Temple–Kato bounds from the top down for a hindered plane rotor

(a) A plane rotor has H = −d²/dθ² + V with V = (1/20) cos 2θ − (1/10) cos 3θ, on 2π-periodic functions and in units of its rotational constant. E₀ < E₁ < … are its levels among states even in θ. Starting from a crude lower bound on E₂, enclose E₁ and then E₀.
(b) As in (a), with V = (1/20) cos 2θ − (1/2) cos 3θ.

Bounds are rounded outwards (lower ones down, upper ones up), and energy variances are rounded up. Gaps and percentages come from the rounded numbers as printed.

(a) With c = cos θ ∈ [−1, 1], V = −2c³/5 + c²/10 + 3c/10 − 1/20.

Without V, level n is n². Since
  V + 3/20 = −2c³/5 + c²/10 + 3c/10 + 1/10 = (2/5)(c + 1/2)²(1 − c) + c²/10 ≥ 0
min–max gives E₂ ≥ 4 − 3/20 = 77/20 > 11/3.

Write η for a state's mean energy and σ² for its variance. For χ = c, (H − 1)χ = −2c⁴/5 + c³/10 + 3c²/10 − c/20. Averaging over the normalized measure, ⟨cⁿ⁺²⟩/⟨cⁿ⟩ = (n + 1)/(n + 2) and odd moments vanish, so ⟨c²⟩ = 1/2, ⟨c⁴⟩ = 3/8, ⟨c⁶⟩ = 5/16 and ⟨c⁸⟩ = 35/128. Then
  ‖χ‖² = ⟨c²⟩ = 1/2
  (χ, (H − 1)χ) = ⟨−2c⁵/5 + c⁴/10 + 3c³/10 − c²/20⟩ = 3/80 − 1/40 = 1/80
  ‖(H − 1)χ‖² = ⟨4c⁸/25 − 2c⁷/25 − 23c⁶/100 + c⁵/10 + 2c⁴/25 − 3c³/100 + c²/400⟩ = 7/160 − 23/320 + 3/100 + 1/800 = 1/320
so η₁ = 1 + (1/80)/(1/2) = 41/40 and σ₁² = (1/320)/(1/2) − (1/40)² = 9/1600. As (H − E₁)(H − 11/3) ≥ 0, E₁ ≥ 41/40 − (9/1600)/(11/3 − 41/40) = 1297/1268 > 1.0228.

Now E₁ ≥ 1 serves in Temple's inequality for the lowest level. For ψ = 1, (H + 1/20)ψ = −2c³/5 + c²/10 + 3c/10. With the same moments,
  (ψ, (H + 1/20)ψ) = ⟨−2c³/5 + c²/10 + 3c/10⟩ = 1/20
  ‖(H + 1/20)ψ‖² = ⟨4c⁶/25 − 2c⁵/25 − 23c⁴/100 + 3c³/50 + 9c²/100⟩ = 1/20 − 69/800 + 9/200 = 7/800
so η = −1/20 + 1/20 = 0 and σ² = 7/800 − (1/20)² = 1/160. Thus E₀ ≥ −(1/160)/(1) = −1/160 > −0.0063.

Since E₀ ≤ 0, also H(H − E₁) ≥ 0, and χ gives Kato's E₁ ≤ 41/40 + (9/1600)/(41/40) = 169/164 < 1.0305.

So −0.0063 ≤ E₀ ≤ 0.0000, a gap of 4.9% of the zero-point energy (0.128). Numerically (uncertified) E₀ ≈ −0.00087. On the same scale the lower bound misses it by 4.2%, and the upper by 0.68%. The interval 1.0228 ≤ E₁ ≤ 1.0305, around the numerical 1.02392, is 0.75% of the numerical spacing.

(b) With c = cos θ ∈ [−1, 1], V = −2c³ + c²/10 + 3c/2 − 1/20.

Without V, level n is n². Since
  V + 11/20 = −2c³ + c²/10 + 3c/2 + 1/2 = 2(c + 1/2)²(1 − c) + c²/10 ≥ 0
min–max gives E₂ ≥ 4 − 11/20 = 69/20 > 10/3.

For χ = c + c²/4, (H − 1)χ = −c⁵/2 − 79c⁴/40 + 19c³/40 + 179c²/80 − c/20 − 1/2. Averaging over the normalized measure, ⟨cⁿ⁺²⟩/⟨cⁿ⟩ = (n + 1)/(n + 2) and odd moments vanish, so ⟨c²⟩ = 1/2, ⟨c⁴⟩ = 3/8, ⟨c⁶⟩ = 5/16, ⟨c⁸⟩ = 35/128 and ⟨c¹⁰⟩ = 63/256. Then
  ‖χ‖² = ⟨c⁴/16 + c³/2 + c²⟩ = 3/128 + 1/2 = 67/128
  (χ, (H − 1)χ) = ⟨−c⁷/8 − 159c⁶/160 − 297c⁵/160 + 331c⁴/320 + 89c³/40 − 7c²/40 − c/2⟩ = −159/512 + 993/2560 − 7/80 = −13/1280
  ‖(H − 1)χ‖² = ⟨c¹⁰/4 + 79c⁹/40 + 5481c⁸/1600 − 3291c⁷/800 − 137c⁶/16 + 4517c⁵/1600 + 44377c⁴/6400 − 559c³/800 − 447c²/200 + c/20 + 1/4⟩ = 63/1024 + 38367/40960 − 685/256 + 133131/51200 − 447/400 + 1/4 = 2259/40960
so η₁ = 1 + (−13/1280)/(67/128) = 657/670 and σ₁² = (2259/40960)/(67/128) − (13/670)² < 0.105. As (H − E₁)(H − 10/3) ≥ 0, E₁ ≥ 657/670 − 0.105/(10/3 − 657/670) > 0.935.

Now E₁ ≥ 9/10 serves in Temple's inequality for the lowest level. For ψ = 1, (H + 1/20)ψ = −2c³ + c²/10 + 3c/2. With the same moments,
  (ψ, (H + 1/20)ψ) = ⟨−2c³ + c²/10 + 3c/2⟩ = 1/20
  ‖(H + 1/20)ψ‖² = ⟨4c⁶ − 2c⁵/5 − 599c⁴/100 + 3c³/10 + 9c²/4⟩ = 5/4 − 1797/800 + 9/8 = 103/800
so η = −1/20 + 1/20 = 0 and σ² = 103/800 − (1/20)² = 101/800. Thus E₀ ≥ −(101/800)/(9/10) = −101/720 > −0.141.

Since E₀ ≤ 0, also H(H − E₁) ≥ 0, and χ gives Kato's E₁ ≤ 657/670 + 0.105/(657/670) < 1.088.

So −0.141 ≤ E₀ ≤ 0.000, a gap of 28% of the zero-point energy (0.512). Numerically (uncertified) E₀ ≈ −0.0142. On the same scale the lower bound misses it by 25%, and the upper by 2.8%. The interval 0.935 ≤ E₁ ≤ 1.088, around the numerical 1.0000, is 15% of the numerical spacing. Note that η₁ ≈ 0.9806 lies below E₁, so it is no upper bound.